Bounds on the spin states of a tetrahedral d³ complex

The cluster has eight orbitals and nine electrons, with model parameters in eV:
- ion A: orbitals xz, yz, xy, z² and x²−y² at ε = −13.8, with xz, yz and xy raised by 0.5; U = 8, J = 0.8
- ligand L: orbitals xz, yz and xy at ε = 0; no interaction
Each atom has Σ εᵢnᵢ + U Σ nᵢ↑nᵢ↓, plus Kanamori's (U − 5J/2)nᵢnⱼ − 2J Sᵢ·Sⱼ + J(c†ᵢ↑c†ᵢ↓cⱼ↓cⱼ↑ + h.c.) for each pair of its orbitals. The hopping −t Σσ (c†ᵢσ cⱼσ + h.c.) has t = 0.8 for A(xz)–L(xz), A(yz)–L(yz) and A(xy)–L(xy). Ligand orbitals are named after the d orbitals whose symmetry they share.

E(S) is this finite model's lowest energy with total spin S, measured from −24.1 eV, the rounded minimum without hopping. Which spin is lowest, and how much of the Hilbert space does a proof need?

Bounds are rounded outwards (lower ones down, upper ones up, after a tiny safety margin that can shift even round values). Differences and percentages come from the printed numbers.

Write n(s) for an atom with n electrons and spin s. The atomic multiplets used below are
- A: 3(3/2) at −24.1; 3(1/2) at −22 and −21.2; 4(2) at −20.6; 4(1) at −17.646, −17.4, −16.9, −15 and −14.754; 4(0) at −16.046; 5(5/2) at −11.5; 5(3/2) at −7.643 and −7.5
- L: 0 for any filling

Sort the states of spin S into classes by the multiplet on each atom. If a state's parts have lengths xₖ, then ⟨H⟩ ≥ Σ fₖxₖ² − 2Σ τₖₗxₖxₗ, where fₖ is class k's atomic energy and τₖₗ, for l < k, is the norm of the hopping between two classes. So this comparison matrix's lowest eigenvalue bounds E(S) from below. H also conserves the parity of the electron count in each of {A(xz), L(xz)}, {A(yz), L(yz)}, {A(xy), L(xy)}, A(z²) and A(x²−y²), so each parity sector can have its own matrix, and E(S) is at least the least of their bounds. Numerically a lowest state lies in (even, even, even, even, odd) for S = 1/2 and (even, even, odd, odd, odd) for S = 3/2 and 5/2. There the matrix has 33 classes for S = 1/2, 21 classes for S = 3/2 and nine classes for S = 5/2, of which the table lists the main ones.

class | A L | f | τ to earlier rows, S = 1/2 | τ to earlier rows, S = 3/2 | τ to earlier rows, S = 5/2 | x² at the bound, S = 3/2 | true weight
1 | 3(3/2) 6(0) | 0 | no such state | – | no such state | 0.874 | 0.877
2 | 3(1/2) 6(0) | 2.1 | – | no such state | no such state | – | –
3 | 3(1/2) 6(0) | 2.9 | – | no such state | no such state | – | –
4 | 4(2) 5(1/2) | 3.5 | no such state | 1.26 to 1 | – | 0.095 | 0.094
5 | 4(1) 5(1/2) | 6.454 | 1.64 to 2, 0.301 to 3 | no such state | no such state | – | –
6 | 4(1) 5(1/2) | 6.7 | no such state | 1.18 to 1 | no such state | 0.026 | 0.025
7 | 4(1) 5(1/2) | 7.2 | 1.20 to 3 | no such state | no such state | – | –
8 | 4(0) 5(1/2) | 8.054 | 0.948 to 2, 0.174 to 3 | no such state | no such state | – | –
9 | 4(1) 5(1/2) | 9.1 | no such state | 0.462 to 1 | no such state | 0.002 | 0.002
10 | 4(1) 5(1/2) | 9.346 | 0.181 to 2, 0.624 to 3 | no such state | no such state | – | –
11 | 5(5/2) 4(0) | 12.6 | no such state | no such state | 0.800 to 4 | – | –
12 | 5(5/2) 4(1) | 12.6 | no such state | 1.24 to 4 | 0.947 to 4 | 0.0009 | 0.0008
13 | 5(3/2) 4(1) | 16.457 | 1.73 to 5, 0.548 to 7, 0.132 to 10 | no such state | no such state | – | –
14 | 5(3/2) 4(1) | 16.6 | no such state | 0.600 to 4, 1.22 to 6 | 0.980 to 4 | 0.0005 | 0.0003
the rest | … | … | … | … | … | 0.002 | 0.001

With their entries unrounded, the whole matrices' lowest eigenvalues are at least 1.3486, −0.6461 and 3.2387. Next, keep all states below a cut in f. Alone they give an upper bound. Keeping their coupling to the rest, whose own block is replaced by floors from its comparison matrix, gives a lower bound. For S = 3/2 the cuts keep 9, 10, 25, 160 and 163 of 1344 states. The last row is a verified diagonalization, and the others took 49 s in all.

method | E(1/2) | E(3/2) | E(5/2)
classes by charge alone | ≥ 1.289 | ≥ −0.815 | ≥ 3.291
classes by multiplet | ≥ 1.334 | ≥ −0.655 | ≥ 3.175
classes by multiplet and parity | ≥ 1.348 | ≥ −0.647 | ≥ 3.238
cut at 1 eV | ≥ 1.348 | [−0.647, 0.001] | ≥ 3.238
cut at 3 eV | [1.348, 2.101] | [−0.647, 0.001] | ≥ 3.238
cut at 6 eV | [1.348, 2.101] | [−0.647, −0.409] | [3.290, 3.501]
cut at 10 eV | [1.348, 1.424] | [−0.646, −0.601] | [3.290, 3.501]
cut at 16 eV | [1.373, 1.423] | [−0.638, −0.612] | [3.323, 3.403]
all states | [1.3782, 1.3783] | [−0.6362, −0.6361] | [3.3274, 3.3275]

For S = 3/2 the multiplet bound in the sector shown misses the last row's upper end by 0.01 eV, or 1.6% of |E(3/2)|, which measures the gain from hopping. Making the true state's couplings between classes all negative changes nothing, so the slack comes from its parts not attaining the norms and floors. Finer classes needn't help: for S = 5/2, splitting the charge classes by multiplet lowers the bound. The ground state is a quartet, as the same diagonalization puts the spins not shown at or above 12.56 eV, and the doublet is 2014.3 to 2014.5 meV higher. Given its upper bound, the rows down to classes by charge alone already exclude the other spins shown.

With every hopping scaled, the bound by multiplet and parity and a numerical eigenvector give these brackets.

factor | E(1/2) | E(3/2) | E(5/2) | width/|E(3/2)|
0.25 | [2.05161, 2.05177] | [−0.04278, −0.04272] | [3.4835, 3.4892] | 0.14%
0.5 | [1.9076, 1.9100] | [−0.16890, −0.16816] | [3.434, 3.457] | 0.44%
1.5 | [0.465, 0.583] | [−1.373, −1.331] | [2.918, 3.116] | 3.2%
2 | [−0.695, −0.409] | [−2.300, −2.194] | [2.482, 2.827] | 4.8%